A sum of squares for spinless fermions on a graph of five sites and five bonds

The c are fermion operators, and n = c†c. There are N particles. Enclose the lowest eigenvalue E₀ of
  (a) H = 2n₁n₂ + 2n₂n₃ + 2n₂n₄ + 2n₂n₅ + 3n₄n₅ − (c†₁c₂ + c†₂c₃ + c†₂c₄ + c†₂c₅ + c†₄c₅ + h.c.); N = 3
  (b) H = −n₁n₂ − n₂n₃ − n₂n₄ − n₂n₅ − n₄n₅ − (c†₁c₂ + c†₂c₃ + c†₂c₄ + c†₂c₅ + c†₄c₅ + h.c.); N = 3

Bounds are rounded outwards (lower ones down, upper ones up). Unless stated otherwise, percentages come from the rounded numbers as printed.

(a) The aim is to write the energy as a constant plus squares A†A, whose means cannot be negative. H is unchanged by complex conjugation and the site permutations (1 3) and (4 5). Average the ground state over the group that these generate, and write ≃ between operators that then have equal means. Then H ≃ −4c†₁c₂ − 4c†₂c₄ − 2c†₄c₅ + 4n₁n₂ + 4n₂n₄ + 3n₄n₅. Take
  A₁ = 17c†₁ + c†₃ − 17n₂c†₁
    A₁†A₁ = 290 − 289n₁ − 289n₂ − n₃ + 289n₁n₂ − (17c†₁c₃ − 17n₂c†₁c₃ + h.c.) ≃ 290 − 290n₁ − 289n₂ − 34c†₁c₃ + 289n₁n₂ + 34n₂c†₁c₃
  A₂ = 9c†₄ + 9c†₅ − 10n₂c†₄ − 10n₂c†₅ − 4n₄c†₅ − 4n₅c†₄
    A₂†A₂ = 162 − 160n₂ − 137n₄ − 137n₅ + 160n₂n₄ + 160n₂n₅ + 112n₄n₅ − 160n₂n₄n₅ − (25c†₄c₅ + h.c.) ≃ 162 − 160n₂ − 274n₄ − 50c†₄c₅ + 320n₂n₄ + 112n₄n₅ − 160n₂n₄n₅
  A₃ = 2c†₂ + 3c†₃ + 4c†₄ + 4c†₅ − 3n₂c†₃
    A₃†A₃ = 45 − 13n₂ − 9n₃ − 16n₄ − 16n₅ + 9n₂n₃ − (8c†₂c₄ + 8c†₂c₅ + 12c†₃c₄ + 12c†₃c₅ + 16c†₄c₅ − 12n₂c†₃c₄ − 12n₂c†₃c₅ + h.c.) ≃ 45 − 9n₁ − 13n₂ − 32n₄ − 48c†₁c₄ − 32c†₂c₄ − 32c†₄c₅ + 9n₁n₂ + 48n₂c†₁c₄
  A₄ = 9n₂ − 2c†₂c₁ − 2c†₂c₃ − 3c†₂c₄ (a G condition, as squares of one-body operators are called)
    A₄†A₄ = 4n₁ + 81n₂ + 4n₃ + 9n₄ − 4n₁n₂ − 4n₂n₃ − 9n₂n₄ − (18c†₁c₂ − 4c†₁c₃ − 6c†₁c₄ + 18c†₂c₃ + 27c†₂c₄ − 6c†₃c₄ + 4n₂c†₁c₃ + 6n₂c†₁c₄ + 6n₂c†₃c₄ + h.c.) ≃ 8n₁ + 81n₂ + 9n₄ − 72c†₁c₂ + 8c†₁c₃ + 24c†₁c₄ − 54c†₂c₄ − 8n₁n₂ − 9n₂n₄ − 8n₂c†₁c₃ − 24n₂c†₁c₄
  (Σn − 3) ≃ −3 + 2n₁ + n₂ + 2n₄, whose mean is 0
Let W = A₁†A₁ + A₂†A₂ + 2A₃†A₃ + 4A₄†A₄ + 151(Σn − 3), and compare it with the energy term by term:
operator | coefficient in W | in 72H
c†₁c₂ | 4·(−72) = −288 | −288
c†₂c₄ | 2·(−32) + 4·(−54) = −280 | −288
c†₄c₅ | −50 + 2·(−32) = −114 | −144
n₁n₂ | 289 + 2·9 + 4·(−8) = 275 | 288
n₂n₄ | 320 + 4·(−9) = 284 | 288
n₄n₅ | 112 | 216
n₁ | −290 + 2·(−9) + 4·8 + 151·2 = 26 | 0
c†₁c₃ | −34 + 4·8 = −2 | 0
n₂c†₁c₃ | 34 + 4·(−8) = 2 | 0
n₂ | −289 − 160 + 2·(−13) + 4·81 + 151 = 0 | 0
n₂n₄n₅ | −160 | 0
n₄ | −274 + 2·(−32) + 4·9 + 151·2 = 0 | 0
c†₁c₄ | 2·(−48) + 4·24 = 0 | 0
n₂c†₁c₄ | 2·48 + 4·(−24) = 0 | 0
1 | 290 + 162 + 2·45 + 151·(−3) = 89 | 0
So 72H ≃ W − 89 − 26n₁ + 2c†₁c₃ − 8c†₂c₄ − 30c†₄c₅ + 13n₁n₂ + 4n₂n₄ + 104n₄n₅ − 2n₂c†₁c₃ + 160n₂n₄n₅. As ⟨W⟩ ≥ 0 and products of n's have means in [0, 1] and the other terms in [−½, ½], E₀ ≥ (−89 − 26 − 1 − 4 − 15 − 1)/72 = −17/9 ≥ −1.8889.

For an upper bound, take the state (unnormalized; a ket lists its sites' occupations, and its own creation operators stand in the order of those sites):
  2|11100⟩ − |11010⟩ − |11001⟩ − 5|10110⟩ − 5|10101⟩ − |01110⟩ − |01101⟩ on sites 1, 2, 3, 4 and 5, with ⟨c†₁c₂⟩ = ⟨c†₂c₃⟩ = ⟨c†₂c₄⟩ = ⟨c†₂c₅⟩ = 5/29, ⟨c†₄c₅⟩ = 27/58, ⟨n₁n₂⟩ = ⟨n₂n₃⟩ = 3/29, ⟨n₂n₄⟩ = ⟨n₂n₅⟩ = 1/29, ⟨n₄n₅⟩ = 0
This gives −8·(5/29) − 2·(27/58) = −67/29 from the hopping and 4·(3/29) + 4·(1/29) = 16/29 from the interaction. So ⟨H⟩ = −51/29 ≤ −1.7586.

Hence −1.8889 ≤ E₀ ≤ −1.7586, a gap of 5.6% of the energy that the trial state gains by hopping (2.310). Numerically (uncertified) E₀ ≈ −1.7664, so the lower bound has 94% of the slack. Of the unrounded lower bound's slack in the ground state, in shares rounded to add up, the squares in turn hold under 1%, 1%, 8%, 1%, and the leftover terms 90%.

(b) Average as before. Then H ≃ −4c†₁c₂ − 4c†₂c₄ − 2c†₄c₅ − 2n₁n₂ − 2n₂n₄ − n₄n₅. Take
  A₁ = 11c₁ − 8c₂ + 8n₁c₂ − 11n₂c₁
    A₁†A₁ = 121n₁ + 64n₂ − 185n₁n₂ − (88c†₁c₂ + h.c.) ≃ 121n₁ + 64n₂ − 176c†₁c₂ − 185n₁n₂
  A₂ = 5c₁ − 11c₂ + 4c₃ + 2c₄ + 5c₅ + 8n₄c₂ − 5n₄c₅
    A₂†A₂ = 25n₁ + 121n₂ + 16n₃ + 4n₄ + 25n₅ − 112n₂n₄ − 25n₄n₅ − (55c†₁c₂ − 20c†₁c₃ − 10c†₁c₄ − 25c†₁c₅ + 44c†₂c₃ + 22c†₂c₄ + 55c†₂c₅ − 8c†₃c₄ − 20c†₃c₅ − 10c†₄c₅ − 40n₄c†₁c₂ + 25n₄c†₁c₅ − 32n₄c†₂c₃ − 55n₄c†₂c₅ + 20n₄c†₃c₅ + h.c.) ≃ 41n₁ + 121n₂ + 29n₄ − 198c†₁c₂ + 40c†₁c₃ + 126c†₁c₄ − 154c†₂c₄ + 20c†₄c₅ − 112n₂n₄ − 25n₄n₅ + 144n₄c†₁c₂ − 90n₄c†₁c₅ + 110n₄c†₂c₅
  A₃ = 4c†₁ + 6c†₂ + 5c†₃ + 6n₅c†₂
    A₃†A₃ = 77 − 16n₁ − 36n₂ − 25n₃ + 108n₅ − 108n₂n₅ − (24c†₁c₂ + 20c†₁c₃ + 30c†₂c₃ + 24n₅c†₁c₂ + 30n₅c†₂c₃ + h.c.) ≃ 77 − 41n₁ − 36n₂ + 108n₄ − 108c†₁c₂ − 40c†₁c₃ − 108n₂n₄ − 108n₄c†₁c₂
  A₄ = c†₃ − 4n₄c†₅ − 4n₅c†₄
    A₄†A₄ = 1 − n₃ + 16n₄ + 16n₅ − 32n₄n₅ − (16c†₄c₅ − 4n₄c†₃c₅ − 4n₅c†₃c₄ + h.c.) ≃ 1 − n₁ + 32n₄ − 32c†₄c₅ − 32n₄n₅ + 16n₄c†₁c₅
  A₅ = 3c†₁ + 10c†₂ + 9c†₄ + 12c†₅ + 6n₅c†₂
    A₅†A₅ = 334 − 9n₁ − 100n₂ − 81n₄ + 12n₅ − 156n₂n₅ − (30c†₁c₂ + 27c†₁c₄ + 36c†₁c₅ + 90c†₂c₄ + 192c†₂c₅ + 108c†₄c₅ + 18n₅c†₁c₂ + 54n₅c†₂c₄ + h.c.) ≃ 334 − 9n₁ − 100n₂ − 69n₄ − 60c†₁c₂ − 126c†₁c₄ − 564c†₂c₄ − 216c†₄c₅ − 156n₂n₄ − 36n₄c†₁c₂ − 108n₄c†₂c₅
  (Σn − 3) ≃ −3 + 2n₁ + n₂ + 2n₄, whose mean is 0
Let W = 2A₁†A₁ + A₂†A₂ + A₃†A₃ + 5A₄†A₄ + A₅†A₅ − 114(Σn − 3):
operator | in W | in 180H
c†₁c₂ | 2·(−176) − 198 − 108 − 60 = −718 | −720
c†₂c₄ | −154 − 564 = −718 | −720
c†₄c₅ | 20 + 5·(−32) − 216 = −356 | −360
n₁n₂ | 2·(−185) = −370 | −360
n₂n₄ | −112 − 108 − 156 = −376 | −360
n₄n₅ | −25 + 5·(−32) = −185 | −180
n₁ | 2·121 + 41 − 41 + 5·(−1) − 9 − 114·2 = 0 | 0
n₂ | 2·64 + 121 − 36 − 100 − 114 = −1 | 0
c†₁c₃ | 40 − 40 = 0 | 0
c†₁c₄ | 126 − 126 = 0 | 0
n₄c†₁c₂ | 144 − 108 − 36 = 0 | 0
n₄c†₁c₅ | −90 + 5·16 = −10 | 0
n₄c†₂c₅ | 110 − 108 = 2 | 0
n₄ | 29 + 108 + 5·32 − 69 − 114·2 = 0 | 0
1 | 77 + 5 + 334 − 114·(−3) = 758 | 0
So 180H ≃ W − 758 + n₂ − 2c†₁c₂ − 2c†₂c₄ − 4c†₄c₅ + 10n₁n₂ + 16n₂n₄ + 5n₄n₅ + 10n₄c†₁c₅ − 2n₄c†₂c₅. Thus E₀ ≥ (−758 − 1 − 1 − 2 − 5 − 1)/180 = −64/15 ≥ −4.2667.

For an upper bound, take the state:
  |11100⟩ − |11010⟩ − |11001⟩ − |10110⟩ − |10101⟩ − |01110⟩ − |01101⟩ on sites 1, 2, 3, 4 and 5, with ⟨c†₁c₂⟩ = ⟨c†₂c₃⟩ = ⟨n₂n₄⟩ = ⟨n₂n₅⟩ = 2/7, ⟨c†₂c₄⟩ = ⟨c†₂c₅⟩ = 1/7, ⟨c†₄c₅⟩ = ⟨n₁n₂⟩ = ⟨n₂n₃⟩ = 3/7, ⟨n₄n₅⟩ = 0
This gives −4·(2/7) − 4·(1/7) − 2·(3/7) = −18/7 from the hopping and −2·(3/7) − 2·(2/7) = −10/7 from the interaction. So ⟨H⟩ = −4.

Hence −4.2667 ≤ E₀ ≤ −4, a gap of 10% of the energy that the trial state gains by hopping (2.571). Numerically E₀ ≈ −4.0000, so the lower bound has all of the slack. The squares hold 11%, 36%, 5%, 3%, 10%, and the leftover terms 35%.